Sturmian bounds for LiH₆⁸⁺ as a centred octahedron

Nucleus 1 (charge 3) is at the origin; nuclei 2–7 (charge 1) are 3 from the origin along ±x, ±y and ±z. They are held fixed. An electron in ℝ³, at distances r₁, …, r₇ from them, has H = −½Δ − 3/r₁ − 1/r₂ − … − 1/r₇ in atomic units. We enclose its ground energy E.

Bounds are rounded outwards (lower ones down, upper ones up), and the ratios Mv/v up for E's lower bound and down for its upper one. Gaps and percentages of −E come from the printed bounds.

The point group Oh makes the sites within {2–7} equivalent. The table gives the distances Rᵢⱼ, the potential of the other charges Zⱼ, and ⟨H⟩ (rounded up) in each nucleus's own 1s orbital. Distances, overlaps and matrices are shown rounded, but used unrounded.
site | to 1 | to 2 | to 3 | to 4 | to 5 | to 6 | to 7 | Σ Zⱼ/Rᵢⱼ | 1s energy
1 | 0 | 3 | 3 | 3 | 3 | 3 | 3 | 2.00 | −6.49
2 | 3 | 0 | 4.24 | 4.24 | 4.24 | 4.24 | 6 | 2.11 | −2.59
Site 1 gives E ≤ −6.49, and merging all 9 units of charge gives E ≥ −40.5.

In the inner product of −½Δ + k²/2, k/rᵢ = Σₙ Pᵢₙ/n, where Pᵢₙ projects on the n² Sturmians of shell n about site i (hydrogen orbitals, all with exponent k). So H ≥ −k²/2 exactly when K = Σ ZᵢPᵢₙ/n is at most k (Birman–Schwinger). Past shell N, replacing 1/n by 1/(N+1) raises K and gives a lower bound on E, while replacing it by 0 gives an upper bound. As Σₙ Pᵢₙ = 1, either leaves a finite matrix.

For N = 1, K ≤ 4.5 + ½Σ ZᵢPᵢ₁, and that sum's nonzero eigenvalues are those of Mᵢⱼ = S(Rᵢⱼ)Zⱼ, with the overlap S(R) = (1+kR)e^(−kR). For a positive v, the top one lies between the least and greatest (Mv)ᵢ/vᵢ (Collatz–Wielandt). At k = 6.1, S(3) = 2.2×10⁻⁷ and the rest are under 0.0005. With v = 1 the greatest ratio is 3.001. So K ≤ 4.5 + 3.001/2 ≤ 6.1, and E ≥ −18.605.
For the upper bound, K ≥ Σ ZᵢPᵢ₁. At k = 2.95, S(3) = 0.0014 and the rest are under 0.0005. With v = 1 on {1} alone the least ratio is 3.000. So K reaches 3.000 ≥ 2.95, and E ≤ −4.35125.

For N = 2, K ≤ 3 + Σ Zᵢ(2Pᵢ₁/3 + Pᵢ₂/6). The ground state is positive, hence symmetric, which leaves 5 functions: the 1s, the 2s and the 2p that points away from the centroid, each summed over equivalent sites and divided by the root of their number. With w = kR, overlaps along a bond are e^(−w) times −2w²/3 (1s, 2s), 1+w−2w²/3+w³/3 (2s, 2s), 2w(1+w)/3 (1s, facing 2p), w(1+w−w²)/3 (2s, facing 2p), 1+w−w³/3 (parallel 2pσ) and 1+w+w²/3 (2pπ). At k = 5.1, let G be the Gram matrix, and d be 5.1 − 3 divided by 2Zᵢ/3 or Zᵢ/6. Then G ≤ diag(d) proves K ≤ k.
G | 1s on 1 | 2s on 1 | 1s on 2–7 | 2s on 2–7 | 2p on 2–7 | d
1s on 1 | 1.000 | 0.000 | 9×10⁻⁶ | −9×10⁻⁵ | −9×10⁻⁵ | 1.05
2s on 1 | 0.000 | 1.000 | −9×10⁻⁵ | 0.001 | 0.001 | 4.2
1s on 2–7 | 9×10⁻⁶ | −9×10⁻⁵ | 1.000 | −5×10⁻⁷ | −4×10⁻⁷ | 3.15
2s on 2–7 | −9×10⁻⁵ | 0.001 | −5×10⁻⁷ | 1.000 | 4×10⁻⁶ | 12.6
2p on 2–7 | −9×10⁻⁵ | 0.001 | −4×10⁻⁷ | 4×10⁻⁶ | 1.000 | 12.6
diag(d) − G has the positive pivots 0.0500, 3.20, 2.15, 11.6 and 11.6, so E ≥ −13.005.

More shells, with k tuned, give these bounds in interval arithmetic. Only functions invariant under Oh are needed, as the ground state is positive.
N | functions | tail 9/(N+1) | lower | upper | gap/(−E) | time
1 | 2 | 9/2 | −18.1 | −4.5 | 212% | 20 ms
2 | 5 | 3 | −12.6 | −4.5 | 126% | 10 ms
3 | 9 | 9/4 | −10.2 | −4.5 | 89% | 10 ms
4 | 14 | 9/5 | −8.83 | −4.61 | 66% | 20 ms
6 | 32 | 9/7 | −7.48 | −5.33 | 33% | 30 ms
8 | 60 | 1 | −6.97 | −5.93 | 16% | 30 ms
12 | 156 | 9/13 | −6.67 | −6.28 | 6.1% | 90 ms
16 | 322 | 9/17 | −6.58 | −6.39 | 3.0% | 0.2 s
20 | 576 | 3/7 | −6.55 | −6.43 | 1.9% | 1.1 s
From N = 12 to 20 the gap falls like N^−2.3. At N = 20 the printed upper bound still doesn't beat site 1's single orbital, −6.49. An uncertified Ritz calculation in 310 Gaussians gives −6.50.

A cut only misprices the weight beyond it. Here, uncertified, are the N = 20 trial state's weights ⟨Pᵢₙ⟩ in percent, the Gaussians' ⟨1/rᵢ⟩ = −∂E/∂Zᵢ, and the same derivative of the N = 2 lower bound.
site | n=1 | 2 | 3 | 4 | 5 | 6 | 7 | 8 | 9 | n>9 | ⟨1/rᵢ⟩ | at N=2
1 | 95.8 | 4.1 | 0.1 | <0.1 | <0.1 | <0.1 | <0.1 | <0.1 | <0.1 | <0.1 | 3.00 | 5.00
2 | <0.1 | <0.1 | <0.1 | 0.7 | 3.9 | 11.9 | 18.5 | 14.1 | 8.8 | 42.1 | 0.333 | 1.67
So ⟨−½Δ⟩ ≈ −6.500 + 3×3.00 + 6×0.333 ≈ 4.5. Cutting only some sites from 20 shells to 2 drops the lower bound from −6.543 to −12.51 for {2–7} (93% of −E) and −6.543 for {1} (the same to these digits).

Changing the charge of {1}, at N = 20:
charge | E
0.75 | [−2.2758, −2.2745]
1.5 | [−3.1299, −3.1207]
2.25 | [−4.549, −4.507]
3 | [−6.55, −6.43]
3.75 | [−9.12, −8.91]
4.5 | [−12.27, −11.93]
E is concave in it, with slope −⟨1/r₁⟩. So the chords from 3 to 2.25 and 3.75 prove 2.5 ≤ ⟨1/r₁⟩ ≤ 3.59.